Coupled SiH₃ tops in disilylmethane

In disilylmethane (SMILES [SiH3]C[SiH3]), top 1 is a SiH₃ on C and top 2 a SiH₃ on C. Let φᵢ be top i's angle from the potential's minimum, right-handed about the bond that points out to it. With pᵢ = −i∂/∂φᵢ, yᵢ = 1 − cos 3φᵢ and sᵢ = sin 3φᵢ, the model on the torus is, in cm⁻¹,

H = 3.54p₁² + 3.54p₂² − 1.27p₁p₂ + 211y₁ + 211y₂ + 89y₁y₂ − 90s₁s₂.

The potential was fitted to MP2/def2-TZVP energies of relaxed structures (rms error 4 cm⁻¹), and the kinetic terms come from the moments of inertia; the rounded numbers define H. Each pᵢ is conserved modulo 3. Let E(σ₁,σ₂) be the lowest level with pᵢ ≡ σᵢ, and bound E(0,0), E(1,0), E(1,1) and E(1,−1) well enough to order them. All claims are about this model, not about experiment.

Bounds, including derived ones and the separated tops' levels, are rounded outwards (lower ones down, upper ones up), unless marked ≈. The percentage comes from the printed numbers.

First separate the tops, using −1.27p₁p₂ ≥ −0.635(p₁² + p₂²), 89y₁y₂ ≥ 0 and −90s₁s₂ ≥ −45(s₁² + s₂²). Then H ≥ h₁ + h₂, with h₁ = 2.905p₁² + 211y₁ − 45s₁² and h₂ the same for top 2. Plane waves with a bounded tail give their two lowest levels from below: h₁ has 40.979 and 124.153 for σ = 0, and 40.979 and 124.147 for σ = ±1. The sum of the two tops' lowest levels bounds a sector's lowest level. The smaller sum with one top excited, β, bounds its next level.

sector | separable bound | β
(0,0) | 81.958 | 165.132
(1,0) | 81.958 | 165.126
(1,1) | 81.958 | 165.126
(1,−1) | 81.958 | 165.126

Against the upper bound E(0,0) ≤ 113.002137 found below, this is 31.0 too low (27% of E(0,0), in 300 ms), whereas the product state closest to the last Ritz vector below gives E(0,0) ≤ 113.49, 0.49 higher. Switching on one coupling at a time (uncertified), −1.27p₁p₂ moves the level by −0.44 and leaves a slack of 9.7; 89y₁y₂ moves the level by 1.6 and leaves a slack of 1.6; −90s₁s₂ moves the level by −1.9 and leaves a slack of 19.

In waves with pᵢ = σᵢ + 3kᵢ, the diagonal is the kinetic energy plus 511, and the elements for a step in (p₁, p₂) are −150 for ±(3, 0), −150 for ±(0, 3), 44.75 for ±(3, 3) and −0.25 for ±(3, −3). Keep |kᵢ| ≤ M. The Ritz vector's mean and variance, evaluated exactly, go into Temple's inequality with β. In the table it first beats the separable bound at M = 3, where it is 113.191 − 127.09/(165.132 − 113.191) ≈ 110.74 for E(0,0). Differences between sectors are taken before the levels' bounds are rounded.

M | E(0,0) | E(1,0) − E(0,0) | E(1,1) − E(1,−1) | time
1 | [−2856, 161] | [−6662, 3019] | no bound | 6 ms
2 | [78, 118] | [−43, 40] | [−47, 48] | 10 ms
3 | [110.7, 113.2] | [−3.0, 2.6] | [−3.7, 3.7] | 20 ms
4 | [112.935, 113.006] | [−0.11, 0.08] | [−0.14, 0.14] | 40 ms
5 | [113.00119, 113.00218] | [−0.0013, 0.0014] | [−0.0023, 0.0023] | 60 ms
6 | [113.002129, 113.002137] | [0.000362, 0.000384] | [−2.1×10⁻⁵, 2.1×10⁻⁵] | 80 ms
7 | [113.002136, 113.002137] | [0.00037626, 0.00037637] | [−1.2×10⁻⁷, 1.1×10⁻⁷] | 100 ms
8 | [113.002136, 113.002137] | [0.00037633, 0.00037634] | [−7.57×10⁻⁹, −6.83×10⁻⁹] | 300 ms
9 | [113.002136, 113.002137] | [0.00037633, 0.00037634] | [−7.1998×10⁻⁹, −7.1980×10⁻⁹] | 200 ms

The sign of E(1,0) − E(0,0) is fixed at M = 6 and the sign of E(1,1) − E(1,−1) is fixed at M = 8. The last row's bounds also put E(1,1) − E(1,0) in [0.00037633, 0.00037634], so the order in disilylmethane is E(0,0) < E(1,0) < E(1,1) < E(1,−1). The splitting E(1,0) − E(0,0) is 11.282 to 11.283 MHz. For independent tops the splittings would add; here the mean of E(1,±1) departs from that by an amount in [3.01×10⁻¹⁰, 3.04×10⁻¹⁰]. Alone, and uncertified, −1.27p₁p₂ would make E(1,1) − E(1,−1) equal to −2.1×10⁻⁸, and −90s₁s₂ to 7.7×10⁻¹⁰.

Gaps and ratios use the printed bounds unless stated. Intermediate decimals and uncertified values are each rounded from full precision. The conclusions use the row M = 9.